Ising trimerized chain, with J₁, J₂, J₃, J₄ and h

Each cell of an infinite trimerized chain has spins a, b and c, each ±1. A prime marks a spin of the previous cell. The energy is the sum over cells of w = J₁(ab + bc) + J₂ac′ + J₃(aa′ + bb′ + cc′) + J₄abc − h(a + b + c). Bound the least energy per cell, E₀, over all sequences, for (J₁, J₂, J₃, J₄, h) = (−1, −2, 2, 2, 3), (−1, −1, 2, 1, 1) and (1, −1, 2, 2, 1).

A sequence is a walk v → v′ on 8 states, the last cell, and w(x) is the cost of appending x. For any function u, u(v′) − u(v) telescopes, so E₀ ≥ min [w + u(v′) − u(v)] over all steps. Any cycle's mean cost is an upper bound, and the best u reaches the minimum mean cycle.

For (−1, −2, 2, 2, 3), no step is cheaper than appending −++ to +−−, so E₀ ≥ −2 − 6 − 2 − 3 = −13. Howard's policy iteration chooses one step p from each state, at first the cheapest. It keeps the best cycle, reroutes the states that miss it, and solves u(v) = w − (cycle mean) + u(v′) along p. The next round takes the steps of least w + u(v′). The table gives each round's p, after rerouting, and its u.

v | w(+++) | w(++−) | w(+−+) | w(+−−) | w(−++) | w(−+−) | w(−−+) | w(−−−) | p₁ | u₁ | p₂ | u₂
+++ | −5 | −5 | −3 | 1 | −1 | 7 | 5 | 1 | +++ | 0 | ++− | 4
++− | −5 | 3 | −3 | 9 | −9 | 7 | −3 | 1 | −++ | −8 | −++ | 0
+−+ | −9 | −9 | 1 | 5 | −5 | 3 | 9 | 5 | +++ | −4 | ++− | 0
+−− | −9 | −1 | 1 | 13 | −13 | 3 | 1 | 5 | −++ | −12 | −++ | −4
−++ | −9 | −9 | −7 | −3 | 3 | 11 | 9 | 5 | +++ | −4 | ++− | 0
−+− | −9 | −1 | −7 | 5 | −5 | 11 | 1 | 5 | +++ | −4 | +−+ | 2
−−+ | −13 | −13 | −3 | 1 | −1 | 7 | 13 | 9 | +++ | −8 | ++− | −4
−−− | −13 | −5 | −3 | 9 | −9 | 7 | 5 | 9 | +++ | −8 | +++ | 0

Gaps are relative to the full range of the energy per cell, from the minimum to the maximum mean cycle, 22.
Round 1: repeating (+++) gives E₀ ≤ −5. A worst step, +++ → ++−, gives E₀ ≥ −5 − 8 = −13, a gap of 36%.
Round 2: repeating (−++ ++−) gives E₀ ≤ −9. Take u = u₂. Then no excess Δ = w + u(v′) − u(v) + 9 is negative:

v | u | Δ(+++) | Δ(++−) | Δ(+−+) | Δ(+−−) | Δ(−++) | Δ(−+−) | Δ(−−+) | Δ(−−−)
+++ | 4 | 4 | 0 | 2 | 2 | 4 | 14 | 6 | 6
++− | 0 | 8 | 12 | 6 | 14 | 0 | 18 | 2 | 10
+−+ | 0 | 4 | 0 | 10 | 10 | 4 | 14 | 14 | 14
+−− | −4 | 8 | 12 | 14 | 22 | 0 | 18 | 10 | 18
−++ | 0 | 4 | 0 | 2 | 2 | 12 | 22 | 14 | 14
−+− | 2 | 2 | 6 | 0 | 8 | 2 | 20 | 4 | 12
−−+ | −4 | 4 | 0 | 10 | 10 | 12 | 22 | 22 | 22
−−− | 0 | 0 | 4 | 6 | 14 | 0 | 18 | 10 | 18

Δ vanishes along −++ → ++− → −++, which repeats (++− −++), so E₀ = J₂ − J₃ − J₄ − h = −9. No other cycle ties. A cheapest fault, …(++− −++) +−− −++ (++− −++)…, pays 2 on −++ → +−−. Now vary h ≥ 0 alone. As E₀ is concave, certificates at the crossings and limits (not shown) prove the whole table.

a ground state | E₀ | range
(++− −−+) | −8 | 0 ≤ h ≤ 2
(++− −++) | −6 − h | 2 ≤ h ≤ 5
(+++) | 4 − 3h | h ≥ 5

For (−1, −1, 2, 1, 1), no step is cheaper than appending −++ to +−−, so E₀ ≥ −1 − 6 − 1 − 1 = −9.

v | w(+++) | w(++−) | w(+−+) | w(+−−) | w(−++) | w(−+−) | w(−−+) | w(−−−) | p₁ | u₁
+++ | 1 | −1 | 1 | −1 | 1 | 3 | 1 | −5 | −−− | 0
++− | −1 | 5 | −1 | 5 | −5 | 5 | −5 | −3 | −−+ | 2
+−+ | −3 | −5 | 5 | 3 | −3 | −1 | 5 | −1 | ++− | 4
+−− | −5 | 1 | 3 | 9 | −9 | 1 | −1 | 1 | −++ | 2
−++ | −3 | −5 | −3 | −5 | 5 | 7 | 5 | −1 | ++− | 4
−+− | −5 | 1 | −5 | 1 | −1 | 9 | −1 | 1 | +++ | 2
−−+ | −7 | −9 | 1 | −1 | 1 | 3 | 9 | 3 | +++ | 0
−−− | −9 | −3 | −1 | 5 | −5 | 5 | 3 | 5 | +++ | −2

Round 1: repeating (−−− +++) gives E₀ ≤ −7. Take u = u₁. Then no excess Δ = w + u(v′) − u(v) + 7 is negative:

v | u | Δ(+++) | Δ(++−) | Δ(+−+) | Δ(+−−) | Δ(−++) | Δ(−+−) | Δ(−−+) | Δ(−−−)
+++ | 0 | 8 | 8 | 12 | 8 | 12 | 12 | 8 | 0
++− | 2 | 4 | 12 | 8 | 12 | 4 | 12 | 0 | 0
+−+ | 4 | 0 | 0 | 12 | 8 | 4 | 4 | 8 | 0
+−− | 2 | 0 | 8 | 12 | 16 | 0 | 8 | 4 | 4
−++ | 4 | 0 | 0 | 4 | 0 | 12 | 12 | 8 | 0
−+− | 2 | 0 | 8 | 4 | 8 | 8 | 16 | 4 | 4
−−+ | 0 | 0 | 0 | 12 | 8 | 12 | 12 | 16 | 8
−−− | −2 | 0 | 8 | 12 | 16 | 8 | 16 | 12 | 12

Δ vanishes along −−− → +++ → −−−, which repeats (+++ −−−), so E₀ = 2J₁ − J₂ − 3J₃ = −7. The only other such cycles, (++− −−+) and (+−− −++), share no state with it or each other, so there is no residual entropy. Now vary h ≥ 0 alone.

a ground state | E₀ | range
(+++ −−−) | −7 | 0 ≤ h ≤ 3
(++− −++) | −4 − h | 3 ≤ h ≤ 4
(+++) | 4 − 3h | h ≥ 4

For (1, −1, 2, 2, 1), no step is cheaper than appending −++ to +−−, so E₀ ≥ −1 − 6 − 2 − 1 = −10.

v | w(+++) | w(++−) | w(+−+) | w(+−−) | w(−++) | w(−+−) | w(−−+) | w(−−−) | p₁ | u₁ | p₂ | u₂
+++ | 6 | −2 | −4 | 0 | 0 | 0 | 2 | −2 | +−+ | 2 | +−− | 3
++− | 4 | 4 | −6 | 6 | −6 | 2 | −4 | 0 | +−+ | 0 | −++ | 0
+−+ | 2 | −6 | 0 | 4 | −4 | −4 | 6 | 2 | ++− | 0 | −+− | 0
+−− | 0 | 0 | −2 | 10 | −10 | −2 | 0 | 4 | −++ | −6 | −++ | −4
−++ | 2 | −6 | −8 | −4 | 4 | 4 | 6 | 2 | +−+ | −2 | +−+ | −1
−+− | 0 | 0 | −10 | 2 | −2 | 6 | 0 | 4 | +−+ | −4 | +−+ | −3
−−+ | −2 | −10 | −4 | 0 | 0 | 0 | 10 | 6 | ++− | −4 | ++− | −3
−−− | −4 | −4 | −6 | 6 | −6 | 2 | 4 | 8 | +−+ | 0 | −++ | 0

Gaps are relative to the full range, 17.
Round 1: repeating (+−+ ++−) gives E₀ ≤ −6. A worst step, +++ → +−−, gives E₀ ≥ −6 − 2 = −8, a gap of 12%.
Round 2: repeating (−+− +−+) gives E₀ ≤ −7. Take u = u₂. Then no excess Δ = w + u(v′) − u(v) + 7 is negative:

v | u | Δ(+++) | Δ(++−) | Δ(+−+) | Δ(+−−) | Δ(−++) | Δ(−+−) | Δ(−−+) | Δ(−−−)
+++ | 3 | 13 | 2 | 0 | 0 | 3 | 1 | 3 | 2
++− | 0 | 14 | 11 | 1 | 9 | 0 | 6 | 0 | 7
+−+ | 0 | 12 | 1 | 7 | 7 | 2 | 0 | 10 | 9
+−− | −4 | 14 | 11 | 9 | 17 | 0 | 6 | 8 | 15
−++ | −1 | 13 | 2 | 0 | 0 | 11 | 9 | 11 | 10
−+− | −3 | 13 | 10 | 0 | 8 | 7 | 13 | 7 | 14
−−+ | −3 | 11 | 0 | 6 | 6 | 9 | 7 | 17 | 16
−−− | 0 | 6 | 3 | 1 | 9 | 0 | 6 | 8 | 15

Δ vanishes along −−+ → ++− → −−+, which repeats (++− −−+), so E₀ = J₂ − 3J₃ = −7. The only other such cycles, (+−+ −+−) and (+−− −++), share no state with it or each other, so there is no residual entropy. Now vary h ≥ 0 alone.

a ground state | E₀ | range
(++− −−+) | −7 | 0 ≤ h ≤ 4/3
(++− −++ +−+) | (−17 − 3h)/3 | 4/3 ≤ h ≤ 20/3
(+++ +−+) | 1 − 2h | 20/3 ≤ h ≤ 8
(+++) | 9 − 3h | h ≥ 8